The transverse-field Ising model on a ring of 7 with one edge capped, at Γ = 0.5

With Pauli matrices on 8 sites, H = C − Γ Σ Xᵢ and C = Σ J ZᵢZⱼ over 9 bonds:
J = 2 on 1–2, 1–8, 4–5
J = 1 on 1–7, 6–7
J = −1 on 2–3, 2–8, 3–4, 5–6
Bound the lowest energy E₀.

Bounds are rounded outwards (lower ones down, upper ones up), and the values g(b) are rounded down before they are summed. Errors come from the printed bounds.

C is least, −12, in 2 configurations, such as {1,5,6} down. So −12 − 8×0.5 = −16 ≤ E₀ ≤ −12. Give each site half of its bonds' energy, of size at most ½Σ|J|. Xᵢ anticommutes with that, so E₀ ≥ −3×√(0.5² + 1²) − 3×√(0.5² + 1.5²) − √(0.5² + 2²) − √(0.5² + 2.5²) ≥ −12.709.

No off-diagonal element is positive, so E₀ ≥ min Hψ/ψ over configurations, for any ψ > 0 (Barta). Take ψ = r^(C/2) with r = 0.57. If flipping site i raises C by 2bᵢ, then Hψ/ψ = Σ g(bᵢ) with g(b) = −b/2 − 0.5×0.57ᵇ, which is at least −2.531 at b = 5, −2.053 at 4, −1.593 at 3, −1.163 at 2, −0.785 at 1, −0.5 at 0, −0.378 at −1, −0.539 at −2, −1.2 at −3, −2.737 at −4, −5.81 at −5. The worst configuration at each value of C:
C | configurations | down spins of the worst | Hψ/ψ
−12 | 2 | {1,5,6} | g(5) + g(4) + 3g(3) + 3g(2) ≥ −12.852
−8 | 20 | {1,5} | g(5) + g(4) + 2g(3) + g(2) + g(1) + g(0) + g(−2) ≥ −10.757
−6 | 12 | {1,6} | g(5) + g(4) + g(3) + 2g(2) + g(0) + g(−1) + g(−3) ≥ −10.581
−4 | 20 | {1,2,5,6} | 2g(3) + 2g(2) + 2g(1) + g(0) + g(−4) ≥ −10.319
−2 | 52 | {5,6} | 2g(3) + 2g(2) + 2g(0) + g(−1) + g(−5) ≥ −12.7
0 | 32 | {1,2,5,6,7} | 2g(3) + g(1) + 2g(0) + g(−1) + g(−2) + g(−4) ≥ −8.625
2 | 52 | {3,4} | 2g(3) + 2g(0) + g(−1) + 2g(−2) + g(−5) ≥ −11.452
4 | 42 | {6} | g(2) + 3g(0) + 2g(−1) + g(−3) + g(−5) ≥ −10.429
6 | 12 | {3,5} | 2g(1) + g(−1) + 4g(−2) + g(−5) ≥ −9.914
8 | 12 | {4,5} | 2g(0) + g(−1) + 2g(−2) + 2g(−3) + g(−5) ≥ −10.666
So Barta's bound is E₀ ≥ −12.852.

The eigenvector certifies −12.37061 ≤ E₀ ≤ −12.37060. It has mean X ≈ 0.19, and weight ≈ 0.93 on the 2 minima of C. Optimized Barta and Rayleigh bounds, with sizes counted after symmetry, and errors from that upper end relative to the 0.3706 that it gains below −12:
  log ψ ∝ C (1 parameter): −12.841 (127%) and −12.118 (68%)
  a weight per bond (9 parameters): −12.582 (57%) and −12.196 (47%)
  + ZᵢZⱼ at distance 2 (18 parameters): −12.409 (10%) and −12.334 (9.9%)
  + all ZᵢZⱼ (28 parameters): −12.387 (4.4%) and −12.357 (3.7%)
  + any function of each bᵢ (30 parameters): −12.384 (3.6%) and −12.3629 (2.1%)
Minimizing ⟨H⟩ subject only to ⟨O†O⟩ ≥ 0 needs no enumeration. It gives −12.454 (23%; 92 moments) with O spanned by 1 and single Paulis, −12.454 (23%; 170 moments) with bond ZZ too and −12.3720 (0.38%; 897 moments, 0.2 s) with all bond strings.

The two simple lower bounds at other fields, each retuned:
Γ | anticommutation ≥ | r | Barta ≥ | E₀ ≤
0.25 | −12.19 | 0.49 | −12.29 | −12.09
1 | −14.58 | 0.667 | −14.56 | −13.52
3 | −27.06 | 0.8463 | −26.75 | −25.67
10 | −81.00 | 0.9504 | −80.87 | −80.46